Stretching zero-point energy of 2-aminothiazole

Consider the 4 bonds to hydrogen of 2-aminothiazole (SMILES Nc1nccs1), leaving out all other motion: 1 is N–H (1.015 Å, a = 2.12 Å⁻¹); 2 is N–H (1.013 Å, a = 2.13 Å⁻¹); 3 is C–H (1.088 Å, a = 1.89 Å⁻¹); 4 is C–H (1.092 Å, a = 1.9 Å⁻¹). With Δrᵢ a bond's extension and aᵢ its Morse parameter, let xᵢ = aᵢΔrᵢ ∈ ℝ, pᵢ = −i∂/∂xᵢ and yᵢ = 1 − exp(−xᵢ). Wilson's kinetic matrix and B3LYP/def2-SVP force constants, rounded and without couplings under 0.4%, give symmetric matrices g and f. In cm⁻¹, H = p·gp + y·fy, with

p·gp = 80.6p₁² + 81.3p₂² + 64.8p₃² + 65.5p₄² − 4.6p₁p₂,
y·fy = 40900y₁² + 41000y₂² + 41100y₃² + 39400y₄² − 340y₁y₂.

Bound its lowest eigenvalue E. All claims are about this model, not about experiment.

Bounds, including any figure marked "at least", are rounded outwards (lower ones down, upper ones up); within lower bounds, ε and d·η/2 are rounded up, and the bonds' energies down, while the full N is shrunk slightly. The percentages below come from the printed numbers.

Uncoupled, each bond would be a Morse oscillator with energy √(gᵢᵢfᵢᵢ) − gᵢᵢ/4, in all 1795.4876 + 1805.4077 + 1615.7559 + 1590.0807 = 6806.7319. Since |2gᵢⱼpᵢpⱼ| ≤ ε(gᵢᵢpᵢ² + gⱼⱼpⱼ²) for ε = |gᵢⱼ|/√(gᵢᵢgⱼⱼ), and likewise for f, paying for the cross terms leaves the shares (0.971, 0.971, 1, 1) of the gᵢᵢ and (0.995, 0.995, 1, 1) of the fᵢᵢ. So E ≥ 1765.07 + 1774.82 + 1615.75 + 1590.08 = 6745.72, and with one quantum in bond 4 the next level is at least 9827.63.

Completing a square with any vector field F(x) gives p·gp ≥ div F − F·g⁻¹F. Take F = N(y − η) for a matrix N with diagonal d, so that div F = Σdᵢ(1 − yᵢ), and put η = f⁻¹d/2. What remains is a quadratic form, and

E ≥ tr N − d·η/2 whenever f − Nᵀg⁻¹N ⪰ 0.

For N = diag(1785.8, 1795.9, 1631.9, 1606.4) that matrix has the pivots 1300, 4.95, 2.81, 2.73, and E ≥ 6820 − 71.90. The choice N = √(gf) makes the matrix vanish. Its trace is half the sum of the harmonic frequencies 3212.9, 3263.9, 3581.0, 3701.2, which before their rounding is at least 6879.5139. It has d = (1815.50, 1825.60, 1631.96, 1606.46) and η = (0.0223, 0.0224, 0.0199, 0.0204), whose unrounded values give d·η/2 ≤ 73.2128. A rounded version that passes the test exactly is N = [1815.5, −29.66, 0, 0; −29.63, 1825.59, 0, 0; 0, 0, 1631.95, 0; 0, 0, 0, 1606.45], which gives 6806.277.

From above, take the product of exp(−bᵢ(1 − mᵢ)xᵢ + bᵢyᵢ), with b = (22.53, 22.46, 25.18, 24.53) and means ⟨y⟩ = m = (0.0223, 0.0224, 0.0199, 0.0204). Its energy is 3366.825 (kinetic) + 3366.324 (variances) + 73.414 (m·fm). Ritz's method multiplies it by polynomials in y. Each distance below is to the best opposite bound, 6806.303204 or 6806.303205, relative to the anharmonic correction 73.2128.

method | bound | distance | time
N diagonal | ≥ 6748.10 | 79% | 20 ms
N on bonds that meet (6 entries) | ≥ 6806.3011 | 0.0029% | 20 ms
N full (16 entries) | ≥ 6806.3011 | 0.0029% | 3 ms
degree 0 (1 function) | ≤ 6806.57 | 0.36% | 20 ms
degree 2 (15 functions) | ≤ 6806.3071 | 0.0053% | 20 ms
degree 4 (70 functions) | ≤ 6806.303208 | 5.5×10⁻⁶% | 20 ms
degree 6 (210 functions) | ≤ 6806.303205 | 1.4×10⁻⁶% | 40 ms

Temple's inequality, with the variance 0.0003384 at degree 6 and the next level's bound 9827.63, gives E ≥ 6806.303204. That beats the full N. So 6806.303204 ≤ E ≤ 6806.303205 for 2-aminothiazole, and the uncoupled value is too high by at least 0.42.

Forcing some entries of N to zero, and maximizing its trace again, shows what the 5 kinds of pair with the largest |NᵢⱼNⱼᵢ| are worth; the loss is the fall in the lower bound. Couplings are relative to the geometric mean of the diagonal, and the correlation of the y's is the Ritz state's.

pairs | bonds | in g | in f | correlation | loss
(1,2) | N–H, N–H | −0.028 | −0.004 | −0.012 | 58
(1,3) | N–H, C–H | 0 | 0 | 0.000 | <0.3
(1,4) | N–H, C–H | 0 | 0 | 0.000 | <0.3
(2,3) | N–H, C–H | 0 | 0 | 0.000 | <0.3
(2,4) | N–H, C–H | 0 | 0 | 0.000 | <0.3

For other masses, recalculate the full N, and the Ritz value at degree 6 with b and m adapted to the new g. A deuteron on bond 1 makes g₁₁ = 43.04 and 6326.6826 ≤ E ≤ 6326.6856. A deuteron on bond 2 makes g₂₂ = 43.39 and 6323.6857 ≤ E ≤ 6323.6887. A deuteron on bond 3 makes g₃₃ = 34.95 and 6380.3256 ≤ E ≤ 6380.3277. A deuteron on bond 4 makes g₄₄ = 35.33 and 6387.2193 ≤ E ≤ 6387.2214. In this model deuterium therefore prefers bond 2 (N–H), by at least 2.9 cm⁻¹.

Gaps and ratios use the printed bounds unless stated. Intermediate decimals and uncertified values are each rounded from full precision. The final lower bound is from Temple's inequality. The rounded N that is printed proves less.